Bounds on the strength of the ¹Ag → ¹B₃u line of the nitronium ion

The nitronium ion, NO₂⁺, is linear, in the order O–N–O along z. It has O–N = 1.12 Å. Ĥ is the Coulomb Hamiltonian of 12 electrons (10 more are frozen) in 10 orbitals: 4σg² 1πu⁴ 3σu² 1πg⁴ of Hartree–Fock (RHF) in cc-pVDZ, and the 4 virtual combinations closest to the STO-3G space. Its rounded integrals define a finite-basis problem, not the continuum one. Energies are in mEh, with totals counted from E(RHF) = −203.699 Eh. The Fock levels are 4σg −1273 (88% on O), 1πu −1198 (51% on N), 3σu −1180 (90% on O), 1πg −925 (100% on O), 2πu −211 (51% on O), 5σg 78 (54% on O) and 4σu 822 (53% on O). Percentages are uncertified weights of orbitals on sets of like atoms and, below, of vectors in excitations i → a of the RHF determinant (only the largest are listed). The active orbitals are then relaxed to minimize the mean energy of the two states below (CASSCF), and keep their names.

ψ₀ is the lowest of 1844 ¹Ag states and ψ₁ the lowest of 1720 ¹B₃u states (in D₂h), ω above it. In the full point group, either may be one component of a degenerate level. Bound T = |⟨ψ₁|Σx|ψ₀⟩|, with the sum over electrons, in bohr, and this component's oscillator strength f = ⅔ωT² (ω in Eh), given sharp floors under the next level of each symmetry. The trial pairs φ₀, φ₁ start from the determinant with RHF's occupations and its best combination of single excitations (rank 0/1), and are improved by the Ritz method in their Krylov spaces. Bounds are rounded outwards. Widths are taken from the printed bounds; other table entries, intermediate steps and diagnostics use unrounded values.

As an exception, the bounds on f come from the printed ones on T and ω. The sines s₀ and s₁ and the margin e are rounded up, and the percentage after “at least” down.

ψ₁ is 75% 4σg → 2πu and 18% 3σu 1πg → 2πu². The second levels, rounded down and proved by untimed Cholesky factorizations, are β = 289 for ¹Ag (69% 1πu → 2πu) and 629 for ¹B₃u (77% 3σu 1πg → 2πu²). Filling the highest eigenvalues of x in these orbitals, 0.68, 0.49, 0.14, 0, 0 and 0, with 12 electrons gives ‖Σx‖ ≤ 2.7.

A trial state with mean energy E and spread σ is within an angle tan θ ≤ σ/(β − E) of its target; call the resulting sines s₀ and s₁. Let t = |⟨φ₁|Σx|φ₀⟩|, and let Δ_j = √(‖Σx φ_j‖² − t²) be the size of whatever else the operator makes of φ_j. Splitting each ψ along and across its φ, Cauchy–Schwarz puts T within e = s₁Δ₀ + s₀Δ₁ + s₀s₁‖Σx‖ of t cos θ₀ cos θ₁.

At Krylov 6, tan θ₀ ≤ 46.02/(289 + 205.7) and tan θ₁ ≤ 82.81/(629 − 415.4), so s₀ = 0.0927 and s₁ = 0.362. There t = 0.6925, Δ₀ = 0.596 (63% 1πg → 4σu and 9.7% 1πu → 5σg) and Δ₁ = 0.953 (49% 4σg² → 2πu² and 21% 4σg 1πg → 2πu 4σu). So e = 0.362×0.596 + 0.0927×0.953 + 0.0927×0.362×2.7 ≈ 0.395, and T lies between 0.9284×0.6925 − e and 0.6925 + e, in [0.24, 1.09]. Temple's corrections σ²/(β − E) are 4.28 and 32.1, which put ω in [588, 626] about E₁ − E₀ = 621.0.
trial pair | dimensions | ms | t | Δ₀ | Δ₁ | s₀ | s₁ | T | ω | f
rank 0/1 | 1/3 | 0.3 | 0.7609 | 0.546 | 1.01 | no bound, as E > β | – | – | – | –
Krylov 2 | 2/2 | 11 | 0.7339 | 0.539 | 0.976 | 0.575 | 0.924 | [0, 3.3] | [−134, 879] | ≤ 6.4
Krylov 4 | 4/4 | 22 | 0.7105 | 0.569 | 0.962 | 0.225 | 0.643 | [0, 1.7] | [491, 658] | [0, 1.3]
Krylov 6 | 6/6 | 34 | 0.6925 | 0.596 | 0.953 | 0.0927 | 0.362 | [0.24, 1.09] | [588, 626] | [0.02, 0.50]
Krylov 8 | 8/8 | 46 | 0.6847 | 0.608 | 0.949 | 0.0413 | 0.200 | [0.48, 0.87] | [609.2, 619.2] | [0.09, 0.32]
Krylov 12 | 12/12 | 69 | 0.6792 | 0.613 | 0.950 | 0.00626 | 0.0958 | [0.60, 0.75] | [615.0, 617.1] | [0.147, 0.232]
Krylov 16 | 16/16 | 92 | 0.6780 | 0.614 | 0.954 | 0.00117 | 0.0226 | [0.662, 0.694] | [616.65, 616.77] | [0.180, 0.199]
Krylov 24 | 24/24 | 140 | 0.6777 | 0.615 | 0.954 | 3.57×10⁻⁵ | 0.000904 | [0.6770, 0.6783] | [616.753, 616.754] | [0.18845, 0.18918]

At Krylov 24, 94% of e comes from the upper state's angle alone; the upper state is 219 below its β, and the lower one 496. T's interval, of first order in the errors, is 0.19% of its middle wide, while ω's, of second order, is 0.00016%. This space has no diffuse or outer correlating orbitals, so the real line can lie far from the model's. The starting pair gives f = 0.257, at least 35% too high.

Varying O–N, with new orbitals, Krylov 24 gives (omitting any geometry where the exact T or ω is too small, or ψ₁ is far from the starting φ₁):
O–N | upper state | s₀ | s₁ | T | ω
1.00 Å | 83% 4σg → 2πu and 12% 3σu 1πg → 2πu² | 7.40×10⁻⁶ | 0.000109 | [0.66812, 0.66828] | [684.964, 684.965]
1.12 Å | 75% 4σg → 2πu and 18% 3σu 1πg → 2πu² | 3.57×10⁻⁵ | 0.000904 | [0.6770, 0.6783] | [616.753, 616.754]
1.30 Å | 59% 1πu → 5σg and 19% 1πg² → 2πu 5σg | 0.000133 | 0.0513 | [0.222, 0.308] | [375.00, 375.21]

So T is higher at 1.12 Å than at any other value shown. The energy ω falls at each step from 1.00 Å to 1.30 Å.